Boundary terms in a cluster bound for the t–J model on the honeycomb lattice at n = 7/8

Spin-½ electrons move on an infinite two-dimensional lattice with sites A and B in each cell, and the operators c are projected so that no site is doubly occupied. Each cell's bonds, with the far end's cell offset in brackets, are A–B, B–A(1,0), B–A(0,1). Each site has three bonds.

  H = Σ_bonds [−t T_ij + J(S_i·S_j − (1/4) n_i n_j)],

with T_ij = Σ_σ (c†_iσ c_jσ + h.c.), n_i = n_i↑ + n_i↓ and S_i the spin at i. Here t = 1 and J = 0.5. There are n = 7/8 electrons per site, or 7/4 per cell, and e is the ground-state energy per site.

Take the cluster A00 B00 A01 B01 A10 B10 A11, with sites numbered 1 to 7 in that order. Sites are named by position, so B10 is site B of cell (1,0). Which equalities between the means of equivalent operators raise its lower bound on e most, starting from equal weights?

Bounds are rounded outwards (lower ones down, upper ones up). Gaps and percentages come from the printed numbers.

Averaging a ground state over the lattice's symmetries keeps its energy and gives equivalent terms equal means. All sites are equivalent. So if a cluster operator h has the same total coefficient, for each type of term, as one cell of H − μ Σ n_i, then 2e − 1.75μ = ⟨h⟩, which is at least the lowest level λ of h over all sectors of particle number and Sᶻ. Each bound has its own best μ, and a cluster's means refer to a mixture of the lowest states of h with the right density. The cluster has the bonds 12 23 25 34 47 56 67. Equal weights give
  h = −(3/7)(T_12 + T_23 + T_25 + T_34 + T_47 + T_56 + T_67) + (3/14)(S_1·S_2 + S_2·S_3 + S_2·S_5 + S_3·S_4 + S_4·S_7 + S_5·S_6 + S_6·S_7) − (3/56)(n_1 n_2 + n_2 n_3 + n_2 n_5 + n_3 n_4 + n_4 n_7 + n_5 n_6 + n_6 n_7) − μ[(2/7)(n_1 + n_2 + n_3 + n_4 + n_5 + n_6 + n_7)],
and e ≥ −0.7568 at μ ≈ 1.94. The largest sector has 210 states. Some of the means that should agree are (uncertified)
  T_12 0.242, T_23 0.299, T_34 0.240, T_47 0.226;
  S_1·S_2 −0.466, S_2·S_3 −0.125, S_3·S_4 −0.450, S_4·S_7 −0.309;
  n_1 n_2 0.734, n_2 n_3 0.677, n_3 n_4 0.756, n_4 n_7 0.770;
  n_1 0.922, n_2 0.812, n_3 0.865, n_4 0.891, n_7 0.879.

Upper bounds come from trial states. Uncorrelated sites, filled at random, have energy −147/1024. A Fermi sea with one fixed spin direction on each site in a tripled cell (a net spin of 0.10 per site, densities that differ by up to 0.41 on equivalent sites) gives e ≤ −0.4648. Separate strips holding 11/12 of the bonds, in matrix-product states of bond dimension 120, give e ≤ −0.6065. A gap is the distance from a lower bound to −0.6065, relative to the energy −147/1024 + 0.6065 ≈ 0.4629 gained over the uncorrelated sites.

If operators F and G are equivalent in the lattice, a multiple of F − G may be added to h, and the best one forces ⟨F⟩ = ⟨G⟩. Below, operators are averaged over the permutations generated by (3 5)(4 6). We write S_ij = ½ c†_i σ c_j + h.c. (σ being the Pauli matrices). For the five types of operator whose means disagree most, among simple ones on up to three orbitals, imposing just the most violated relation gives
  n_4 T_37 − n_2 T_35, with mean 0.416: e ≥ −0.7358;
  T_37 − T_35, with mean 0.416: e ≥ −0.7358;
  n_2 T_37 − n_4 T_35, with mean 0.416: e ≥ −0.7358;
  n_3 T_57 − n_7 T_35, with mean 0.416: e ≥ −0.7358;
  n_3 T_15 − n_1 T_35, with mean 0.347: e ≥ −0.7396.
Each step below makes such trials and keeps the best, reoptimizing all coefficients. An arrow is a translation, and ~ another symmetry.
step | F | G | their sites | ⟨F⟩, ⟨G⟩ before | both after | lower bound | its rise as a share of the starting gap
1 | n_4 T_37 | n_2 T_35 | B01 A01 A11 ~ B00 A01 A10 | 0.203, −0.213 | 0.064 | −0.7358 | 14%
2 | n_1 | n_2 | A00 ~ B00 | 0.933, 0.820 | 0.864 | −0.7288 | 4.7%
3 | n_4 S_2·S_5 | n_3 S_6·S_7 | B01 B00 A10 ~ A01 B10 A11 | −0.215, −0.274 | −0.235 | −0.7274 | 0.9%
4 | n_7 S_2·S_3 | n_3 S_5·S_6 | A11 B00 A01 ~ A01 A10 B10 | −0.227, −0.293 | −0.248 | −0.7258 | 1.1%
5 | n_4 T_67 | n_3 T_12 | B01 B10 A11 ~ A01 A00 B00 | 0.278, 0.194 | 0.238 | −0.7247 | 0.7%
6 | n_3 S_2·S_7 | n_3 S_4·S_5 | A01 B00 A11 ~ A01 B01 A10 | −0.019, −0.060 | −0.042 | −0.7238 | 0.6%
7 | n_3 S_1·S_2 | n_7 S_3·S_4 | A01 A00 B00 ~ A11 A01 B01 | −0.217, −0.268 | −0.252 | −0.7224 | 0.9%
8 | S_1·S_3 | S_4·S_6 | A00 A01 ~ B01 B10 | 0.087, 0.025 | 0.076 | −0.7202 | 1.5%
9 | n_2 S_1·S_3 | n_2 S_3·S_5 | B00 A00 A01 ~ B00 A01 A10 | 0.108, 0.069 | 0.090 | −0.7183 | 1.3%
10 | n_1 S_2·S_3 | n_3 S_4·S_7 | A00 B00 A01 ~ A01 B01 A11 | −0.236, −0.268 | −0.241 | −0.7169 | 0.9%
11 | S_4·S_67 | S_7·S_34 | B01 B10 A11 ~ A11 A01 B01 | −0.059, −0.093 | −0.086 | −0.7161 | 0.5%
12 | n_4 T_13 | n_1 T_24 | B01 A00 A01 ~ A00 B00 B01 | 0.072, 0.040 | 0.058 | −0.7157 | 0.3%
13 | S_3·S_56 | S_3·S_67 | A01 A10 B10 ~ A01 B10 A11 | 0.025, 0.007 | 0.018 | −0.7146 | 0.7%
14 | S_3·S_46 | S_2·S_37 | A01 B01 B10 ~ B00 A01 A11 | 0.045, 0.027 | 0.038 | −0.7138 | 0.5%
15 | S_3·S_25 | S_4·S_67 | A01 B00 A10 ~ B01 B10 A11 | −0.068, −0.085 | −0.080 | −0.7133 | 0.3%

At step 2 the largest mismatch, 0.119 between n_4 n_6 n_7 and n_2 n_3 n_5, would have gained 0.0007, against 0.0070 for the one kept. Steps 1, 3, 4, 5, 6, 7, 8, 9, 10, 11, 12, 13, 14 and 15 bring in operators that h did not contain. Rounded to three decimals, the final certificate, at μ = 1.751, adds to h
  −0.02(n_4 T_37 − n_2 T_35) + 0.273(n_1 − n_2) + 0.104(n_4 S_2·S_5 − n_3 S_6·S_7) + 0.13(n_7 S_2·S_3 − n_3 S_5·S_6) + 0.223(n_4 T_67 − n_3 T_12) + 0.047(n_3 S_2·S_7 − n_3 S_4·S_5) + 0.254(n_3 S_1·S_2 − n_7 S_3·S_4) + 0.044(S_1·S_3 − S_4·S_6) + 0.265(n_2 S_1·S_3 − n_2 S_3·S_5) + 0.325(n_1 S_2·S_3 − n_3 S_4·S_7) + 0.086(S_4·S_67 − S_7·S_34) + 0.081(n_4 T_13 − n_1 T_24) + 0.29(S_3·S_56 − S_3·S_67) + 0.149(S_3·S_46 − S_2·S_37) + 0.128(S_3·S_25 − S_4·S_67).
With 0, 1, 2, … electrons the lowest levels are about 0.00, −1.47, −2.72, −3.56, −4.19, −4.451, −4.491, −4.491. The proved minimum gives e ≥ [−4.4910 + 1.751 × 1.75]/2 ≥ −0.7134. A separate certificate, not shown, has less rounded coefficients, and its own minimum over all particle numbers gives −0.7133.

Optimizing the weights of H's terms imposes 13 relations and gives −0.7218. Whole families add to that:
family | more relations | lower bound | share of that gap closed
+ S_k·S_ij | 33 | −0.7114 | 9.0%
+ n_k S_i·S_j | 33 | −0.7117 | 8.8%
+ S_i·S_j | 5 | −0.7150 | 5.9%
+ T_ij | 5 | −0.7190 | 2.4%
+ n_k T_ij | 33 | −0.7190 | 2.4%
+ the families on up to two orbitals together | 15 | −0.7127 | 7.9%
+ the families on up to three orbitals together | 125 | −0.7058 | 14%
The single families' largest mismatches at the optimized weights are S_3·S_46 0.070 against S_2·S_37 0.008; n_3 S_2·S_7 0.005 against n_3 S_4·S_5 −0.077; S_2·S_7 0.018 against S_3·S_6 −0.070; T_37 0.083 against T_46 −0.008; n_4 T_37 0.083 against n_7 T_46 −0.008.
The families n_i n_j and n_k n_i n_j, with 16 relations in all, gain next to nothing alone and have no row. The last row took 22 s from a warm start, and the 15 chosen relations reach 85% of its gain over their starting point.

The gap 0.0993 of the best bound splits among the terms of H by the difference of their uncertified means:
term | coefficient per site | mean in the bound | in the best trial state | part of the gap
T_ij | −1.5 | 0.236 | 0.197 | 0.059
S_i·S_j | 0.75 | −0.281 | −0.226 | 0.041
n_i n_j | −0.1875 | 0.750 | 0.756 | −0.001

Result: −0.7058 ≤ e ≤ −0.6065, a gap of 21%. The lower bound comes from adding the families on up to three orbitals together, by a separate certificate that is not shown. The best mean-field energy found, −0.4648, is too high by 0.1417 to 0.2410.